Seven quantum particles joined as a network of 13 bonds: bounds from springs

Seven distinguishable particles of mass 1 move in the two-dimensional continuum at zero total momentum. They are bonded along 12, 13, 14, 15, 16, 17, 23, 24, 25, 34, 35, 46, 67, and H = Σpᵢ²/2mᵢ + Σ_bonds v(r), with ħ = 1. Bound the ground-state energy E for v = −1/r and v = r⁴.

Bounds are rounded outwards (lower ones down, upper ones up), and the constants in their formulas in the safe direction. Percentages come from the printed numbers.

If the kinetic energy is at least Σap², with each p conjugate to its bond, then E is at least the sum of the lowest levels e(a) of ap² + v. The naive split divides each particle's 1/2m equally among its bonds. Any springs kr²/2 on the bonds give a split that wastes nothing: if their ground state has ⟨r²⟩ = D on a bond, then a = kD²/2 and p = Σₗ⟨rₗ·r⟩pₗ/⟨r²⟩ (optimized Hall–Post). In the tables D, a and e are rounded down in turn, and sums count each bond of a row. For k = 1 the normal modes' z = ω² solve (z − 3)(z − 4)(z − 5)(z − 7)(z² − 7z + 8) = 0, and are 1.44, 3, 4, 5, 5.56, 7, so Σω = ΣD ≈ 12.17.
bonds | naive a | D | a
12, 13 | 1/12 + 1/8 = 5/24 | 0.85103 | 0.36212
14 | 1/12 + 1/8 = 5/24 | 0.84203 | 0.35450
15 | 1/12 + 1/6 = 1/4 | 0.92161 | 0.42468
16 | 1/12 + 1/6 = 1/4 | 0.92161 | 0.42468
17 | 1/12 + 1/4 = 1/3 | 1.04079 | 0.54162
23 | 1/8 + 1/8 = 1/4 | 0.89442 | 0.39999
24, 34 | 1/8 + 1/8 = 1/4 | 0.91805 | 0.42140
25, 35 | 1/8 + 1/6 = 7/24 | 0.95802 | 0.45890
46 | 1/8 + 1/6 = 7/24 | 0.99964 | 0.49964
67 | 1/6 + 1/4 = 5/12 | 1.09715 | 0.60186

For v = −1/r, scaling gives e(a) = −1/a. The best springs obey k ∝ 1/D^(3/2), solved by iteration (0.05 s) and rounded.
bond | naive e | e at k = 1 | tuned k | D | a | e
12 (×2) | −4.800 | −2.762 | 1 | 0.8928 | 0.3985 | −2.510
14 | −4.800 | −2.821 | 0.98 | 0.9037 | 0.4001 | −2.500
15 | −4.000 | −2.355 | 0.83 | 1.0107 | 0.4239 | −2.360
16 | −4.000 | −2.355 | 0.7 | 1.1322 | 0.4486 | −2.230
17 | −3.000 | −1.847 | 0.48 | 1.4527 | 0.5064 | −1.975
23 | −4.000 | −2.501 | 0.92 | 0.9438 | 0.4097 | −2.441
24 (×2) | −4.000 | −2.374 | 0.87 | 0.9807 | 0.4183 | −2.391
25 (×2) | −3.429 | −2.180 | 0.78 | 1.0551 | 0.4341 | −2.304
46 | −3.429 | −2.002 | 0.63 | 1.2143 | 0.4644 | −2.154
67 | −2.400 | −1.662 | 0.42 | 1.5912 | 0.5317 | −1.881
Summing over bonds gives E ≥ −50.087 (naive), −30.175 (k = 1) and −29.951 (tuned k). Parabolas α + 1.97 kr²/2 that touch v lie above it, so envelope theory gives Σα + Σω ≤ −22.438 + 10.655 × √1.97, and E ≤ −7.482. A Gaussian with variances sD has ⟨H⟩ ≤ 2.6637/s − 15.827/√s, so E ≤ −23.509 at s = 0.113. Write it as exp(−ρ²/4s). Any function of this hyperradius ρ sees at most −0.88790∇² − 51.314/ρ in 12 dimensions, the operator that reproduces those terms, so E ≤ −24.508.
Thus −29.951 ≤ E ≤ −24.508. Relative to the best upper bound, the three splits fall short by 104%, 23% and 22%, and the envelope misses by 69%. Tuning the springs closes 4% of the gap left at k = 1.

For v = r⁴, scaling gives e(a) ≥ 2.34482 a^(2/3). The best springs obey k ∝ D, solved by iteration (0.05 s) and rounded.
bond | naive e | e at k = 1 | tuned k | D | a | e
12 (×2) | 0.824 | 1.19127 | 0.83 | 0.91944 | 0.35082 | 1.16635
14 | 0.824 | 1.17450 | 0.82 | 0.90717 | 0.33741 | 1.13644
15 | 0.930 | 1.32480 | 0.88 | 0.98230 | 0.42456 | 1.32455
16 | 0.930 | 1.32480 | 0.87 | 0.97068 | 0.40986 | 1.29379
17 | 1.127 | 1.55801 | 0.96 | 1.06916 | 0.54868 | 1.57152
23 | 0.930 | 1.27294 | 0.86 | 0.96003 | 0.39631 | 1.26512
24 (×2) | 0.930 | 1.31797 | 0.88 | 0.98304 | 0.42520 | 1.32588
25 (×2) | 1.031 | 1.39504 | 0.91 | 1.01473 | 0.46850 | 1.41443
46 | 1.031 | 1.47643 | 0.94 | 1.04654 | 0.51476 | 1.50607
67 | 1.308 | 1.67150 | 1 | 1.11306 | 0.61945 | 1.70391
Summing over bonds gives E ≥ 12.650 (naive), 17.61154 (k = 1) and 17.61472 (tuned k). Parabolas α + 2.71 kr²/2 that touch v lie below it, so envelope theory gives Σα + Σω ≥ −4.743 + 11.504 × √2.71, and E ≥ 14.194. A Gaussian with variances sD has ⟨H⟩ ≤ 2.8763/s + 102.50 s², so E ≤ 17.889 at s = 0.241. Functions of its hyperradius see at most −0.95877∇² + 0.61012 ρ⁴ in 12 dimensions, so E ≤ 17.805.
Thus 17.61472 ≤ E ≤ 17.805. Relative to the best upper bound, the three splits fall short by 29%, 1.1% and 1.1%, and the envelope misses by 20%. Tuning the springs closes 2% of the gap left at k = 1.